The best order of 6 unequal parallel dipoles in a linear harmonic trap

6 classical particles move on the x axis: 1 of kind A (moment q = 2, trap energy x²), 2 of kind B (moment q = 3, trap energy 1.5x²), 2 of kind C (moment q = 4, trap energy 2x²) and 1 of kind D (moment q = 9, trap energy 4.5x²). A pair at distance r adds qq′/r³. Find the order in the ground state, and enclose its energy E₀.

Bounds, including the cost of other orders, are rounded outwards (lower ones down, upper ones up), and the closest rival's energy down and its slack up. Percentages come from the printed bounds.

Clusters first. Write each trap energy as kx²/2. The k total 25, so Lagrange's identity bounds the trap energy below by Σ_pairs kk′r²/50, and each pair can be minimized alone.
pair | number | energy | best r | minimum
AB | 2 | (3/25)r² + 6/r³ | 2.371 | 1.1247
AC | 2 | (4/25)r² + 8/r³ | 2.371 | 1.4997
AD | 1 | (9/25)r² + 18/r³ | 2.371 | 3.3742
BB | 1 | (9/50)r² + 9/r³ | 2.371 | 1.6871
BC | 4 | (6/25)r² + 12/r³ | 2.371 | 2.2495
BD | 2 | (27/50)r² + 27/r³ | 2.371 | 5.0614
CC | 1 | (8/25)r² + 16/r³ | 2.371 | 2.9993
CD | 2 | (18/25)r² + 36/r³ | 2.371 | 6.7485
So E₀ ≥ 45.92. The sum of a triple's three such pair energies has the minimum (certified as below) ABB 5.077 (×1), ACB 6.097 (×4), ADB 10.968 (×2), ACC 7.567 (×1), ADC 13.455 (×2), BCB 7.940 (×2), BDB 13.867 (×1), BCC 9.747 (×2), BDC 16.739 (×4), CDC 19.986 (×1). Each pair lies in 4 triples, and dividing the total by 4 gives E₀ ≥ 55.51. The 15 clusters of 4, divided by 6, give 66.65. The 6 clusters of 5, divided by 4, give 76.37.

In a fixed order each pair energy is convex in x′ − x, so it lies above its tangent at trial positions, a constant force 3qq′/r⁴. The particles then decouple. With G the net force on one from the others, minimizing kx²/2 − Gx gives E ≥ E_trial − Σ (kx − G)²/(2k) for that whole order. Take ABCDCB at −3.82, −2.55, −1.26, 0.3, 1.91, 3.33. For each later particle, a row gives the distance, the pair energy and the force on that particle.
A₁ | 1.27, 2.9291, 6.919 | 2.56, 0.4768, 0.559 | 4.12, 0.2574, 0.187 | 5.73, 0.0425, 0.022 | 7.15, 0.0164, 0.007
B₂ | 1.29, 5.59, 13 | 2.85, 1.1664, 1.228 | 4.46, 0.1353, 0.091 | 5.88, 0.0443, 0.023
C₃ | 1.56, 9.4826, 18.236 | 3.17, 0.5023, 0.475 | 4.59, 0.1241, 0.081
D₄ | 1.61, 8.6263, 16.074 | 3.03, 0.9706, 0.961
C₅ | 1.42, 4.191, 8.854
particle | G | kx | slack
A₁ | −7.694 | −7.64 | 0.00073
B₂ | −7.423 | −7.65 | 0.0086
C₃ | −5.233 | −5.04 | 0.0047
D₄ | 2.616 | 2.7 | 0.00039
C₅ | 7.808 | 7.64 | 0.0035
B₆ | 9.926 | 9.99 | 0.00068
The rows' pair energies sum to 3.7222 + 6.936 + 10.109 + 9.5969 + 4.191, and the trap adds 51.8559. The minimum for ABCDCB is therefore in [86.392, 86.411].

trial for ABCDCB | lower | upper | gap/E₀
equal spacing 1.4 from −3.8, matched to the equilibrium | 38 | 90 | 60%
equilibrium rounded to 0.1 | 77.3 | 86.7 | 11%
equilibrium rounded to 0.01 | 86.392 | 86.411 | 0.022%
equilibrium rounded to 0.001 | 86.40988 | 86.41037 | 0.00057%
Measured from the final upper bound, the cluster bounds leave 47%, 36%, 23% and 12%.

The closest rival, ACCDBB, taken at −3.74, −2.37, −1.03, 0.52, 2.06, 3.39, has the unbalanced forces 0.035, −0.269, 0.252, 0.148, 0.097, −0.213, so it can't go below its energy less its slack, 86.872 − 0.028 = 86.844. Certifying all 90 orders (up to reflection) at their equilibria, in interval arithmetic, took 0.1 s. The table has the lowest 14 and the highest two.
rank | order | spacings | E, at least
1 | ABCDCB | 1.27, 1.29, 1.56, 1.61, 1.42 | 86.41034
2 | ACCDBB | 1.37, 1.35, 1.55, 1.54, 1.32 | 86.870
3 | ACDCBB | 1.39, 1.64, 1.55, 1.25, 1.30 | 87.124
4 | ABDCCB | 1.29, 1.58, 1.54, 1.32, 1.40 | 87.187
5 | ACBDCB | 1.36, 1.26, 1.46, 1.61, 1.42 | 87.215
6 | ACDBCB | 1.39, 1.64, 1.45, 1.23, 1.39 | 87.75
7 | ABCDBC | 1.27, 1.28, 1.56, 1.51, 1.35 | 87.79
8 | BACDCB | 1.18, 1.17, 1.55, 1.61, 1.42 | 87.99
9 | ABBDCC | 1.27, 1.20, 1.47, 1.59, 1.45 | 88.00
10 | BADCCB | 1.21, 1.44, 1.54, 1.32, 1.40 | 88.52
11 | ACBDBC | 1.36, 1.26, 1.46, 1.51, 1.35 | 88.61
12 | ABDCBC | 1.29, 1.58, 1.53, 1.23, 1.33 | 88.81
13 | BCADCB | 1.39, 1.13, 1.33, 1.61, 1.41 | 89.12
14 | ABDBCC | 1.29, 1.57, 1.44, 1.21, 1.42 | 89.31
89 | CCABBD | 1.39, 1.06, 0.97, 1.07, 1.44 | 104.40
90 | CCBABD | 1.39, 1.17, 0.97, 0.97, 1.43 | 104.67
The first equilibrium's energy is at most 86.41035. So 86.41034 ≤ E₀ ≤ 86.41035, and the ground state is ABCDCB. Any inequivalent order costs at least 0.45 more, about 0.52% of E₀.